Order of two Bloch levels at M in a tetragonal lattice with space group P4/nmm

A particle in the infinite continuum has H = −∇² + V, with

V = 0.8 C₁ + 0.5 C₂ + 0.6 C₃
C₁ = cos z
C₂ = sin x sin z + sin y sin z
C₃ = sin x sin y cos z

The coordinates are the phases bᵢ·r of the cell's reciprocal basis, so ∇² = ∂x² + ∂y² + 0.75∂z², with energies in units of ħ²b₁²/2m. Reciprocal vectors G = (h, j, l) have integer entries, and |G|² = h² + j² + 0.75l².

At Bloch vector k = (1/2, 1/2, 0), sector A is even under (x, y, z) → (−y + π, −x + π, z), and odd under (−x + π, y, z). Sector B is even under (−y, x + π, −z), and odd under (−x + π, y, z). Bound their lowest levels, E_A and E_B, and Δ = E_B − E_A.

Bounds are rounded outwards (lower ones down, upper ones up), and each term in a sum's upper bound is rounded up. Percentages, and bounds on Δ for this V, come from the printed numbers.

Term by term V ≥ −(0.8×1 + 0.5×2 + 0.6×1) = −2.4, and subdividing the cell proves V ≥ v = −1.73.

Sector A has symmetrized waves of kinetic energy 0.5, 1.25, 1.25, …, of which six are needed.

function | kinetic energy t | mean square
f₁ = sin(x/2 + y/2) − cos(x/2 − y/2) | 0.5 | 1
f₂ = sin(x/2 + y/2) sin z − cos(x/2 − y/2) sin z | 1.25 | 1/2
f₃ = sin(x/2 + y/2) cos z − cos(x/2 − y/2) cos z | 1.25 | 1/2
f₄ = [cos(3x/2 + y/2) + sin(3x/2 − y/2) + cos(x/2 + 3y/2) − sin(x/2 − 3y/2)] cos z | 3.25 | 1
f₅ = [cos(3x/2 + y/2) + sin(3x/2 − y/2) + cos(x/2 + 3y/2) − sin(x/2 − 3y/2)] sin z | 3.25 | 1
f₆ = sin(3x/2 + 3y/2) cos z + cos(3x/2 − 3y/2) cos z | 5.25 | 1/2

C₁f₁ = f₃
C₂f₁ = −f₂ − (1/2) f₅
C₃f₁ = (1/4) f₃ + (1/4) f₄ − (1/4) f₆
Vf₁ = −0.5 f₂ + 0.95 f₃ + 0.15 f₄ − 0.25 f₅ − 0.15 f₆

So f₁ has energy θ = 0.5, and squared couplings (after normalization) w₂ = 0.5²/2 = 0.125, w₃ = 0.95²/2 = 0.45125, w₄ = 0.15² = 0.0225, w₅ = 0.25² = 0.0625 and w₆ = 0.15²/2 = 0.01125. W = V − v is nonnegative with mean 1.73 in f₁, so Cauchy–Schwarz gives W ≥ |Wf₁⟩⟨Wf₁|/⟨f₁, Wf₁⟩ (Aronszajn). This rank-one term lifts the lowest level of −∇² + v from −1.23 to at least E, for any E between that and the next level, −0.48, at which Σ w/(t + v − E) ≤ 1.73²/(E + 1.23) − 1.73. At E = −0.66 the left side is 0.57625/0.18 + 0.085/2.18 + 0.01125/4.18 ≤ 3.202 + 0.039 + 0.003 = 3.244 and the right is at least 3.52, so E_A ≥ −0.66. V averages 0 in f₃, so f₁ + u f₃ has energy (0.5 + 0.95 u + 0.625 u²)/(1 + 0.5 u²), and u = −0.83 gives E_A ≤ 0.11.

Sector B starts at t = 0.5, 1.25, 2.5, …, of which five are needed.

function | t | mean square
g₁ = cos(x/2 + y/2) − sin(x/2 − y/2) | 0.5 | 1
g₂ = cos(x/2 + y/2) cos z − sin(x/2 − y/2) cos z | 1.25 | 1/2
g₃ = [sin(3x/2 + y/2) + cos(3x/2 − y/2) + sin(x/2 + 3y/2) − cos(x/2 − 3y/2)] sin z | 3.25 | 1
g₄ = [sin(3x/2 + y/2) + cos(3x/2 − y/2) − sin(x/2 + 3y/2) + cos(x/2 − 3y/2)] cos z | 3.25 | 1
g₅ = cos(3x/2 + 3y/2) cos z + sin(3x/2 − 3y/2) cos z | 5.25 | 1/2

C₁g₁ = g₂
C₂g₁ = (1/2) g₃
C₃g₁ = −(1/4) g₂ + (1/4) g₄ − (1/4) g₅
Vg₁ = 0.65 g₂ + 0.25 g₃ + 0.15 g₄ − 0.15 g₅

Here θ = 0.5, and w₂ = 0.65²/2 = 0.21125, w₃ = 0.25² = 0.0625, w₄ = 0.15² = 0.0225 and w₅ = 0.15²/2 = 0.01125. Now W has mean 1.73, and E = −0.56 lies between −1.23 and −0.48. The sum is 0.21125/0.08 + 0.085/2.08 + 0.01125/4.08 ≤ 2.641 + 0.041 + 0.003 = 2.685, against 1.73²/0.67 − 1.73 ≥ 2.737, so E_B ≥ −0.56. V averages 0 in g₂, so g₁ + u g₂ has energy (0.5 + 0.65 u + 0.625 u²)/(1 + 0.5 u²), and u = −0.67 gives E_B ≤ 0.29.

So far −0.67 ≤ Δ ≤ 0.95, which leaves the order open. Now let P project on a sector's n functions of least kinetic energy, listed above or not. Ritz's upper bound ignores the rest. Schur's lower bound keeps the couplings to them, but lowers V to −1.73 among them. Aronszajn's lowers W = V + 1.73 ≥ 0 to WP(PWP)⁻¹PW, and also bounds the second level, which Temple's inequality needs.

sector | n | Ritz (upper) | Schur | Aronszajn | Temple | (upper − best lower)/splitting | time
A | 1 | 0.50 | −0.91 | −0.66 | no bound | 417% | 5 ms
A | 3 | 0.029 | −0.085 | −0.069 | −0.233 | 35% | 5 ms
A | 8 | −0.028 | −0.040 | −0.039 | −0.066 | 4.0% | 5 ms
A | 18 | −0.03605 | −0.03663 | −0.03660 | −0.03930 | 0.20% | 6 ms
A | 41 | −0.0365151 | −0.0365172 | −0.0365172 | −0.0365393 | 0.00075% | 8 ms
B | 1 | 0.50 | −0.67 | −0.56 | −2.46 | 381% | 5 ms
B | 3 | 0.280 | 0.201 | 0.209 | 0.161 | 26% | 4 ms
B | 7 | 0.2480 | 0.2391 | 0.2396 | 0.2217 | 3.0% | 4 ms
B | 16 | 0.24187 | 0.24174 | 0.24175 | 0.24110 | 0.043% | 5 ms
B | 36 | 0.24176805 | 0.24176706 | 0.24176708 | 0.24175666 | 0.00035% | 7 ms

Hence 0.27828218 ≤ Δ ≤ 0.27828525, and A is lower. Among all the levels at this k (uncertified), E_A is shared by bands 1 and 2 and E_B is shared by bands 3 and 4.

First-order perturbation theory gives Δ = 0, missing the splitting. Second order gives 0.5 − 0.57625/0.75 − 0.085/2.75 − 0.01125/4.75 ≈ −0.302 for A, which is provably too low, by about 95% of |Δ|. For B it gives 0.5 − 0.21125/0.75 − 0.085/2.75 − 0.01125/4.75 ≈ 0.185, which is provably too low, by about 20% of |Δ|.

By Hellmann–Feynman, ⟨C⟩ is a level's slope in that term's amplitude. Every term has mean 0 in f₁ and g₁. The means in the converged states are uncertified, and the last column is proved.

term | mean in state A | in state B | Δ without the term
C₁ | −0.61 | −0.57 | [0.144, 0.145]
C₂ | −0.43 | −0.08 | [0.188, 0.189]
C₃ | −0.21 | 0.09 | [0.0954, 0.0955]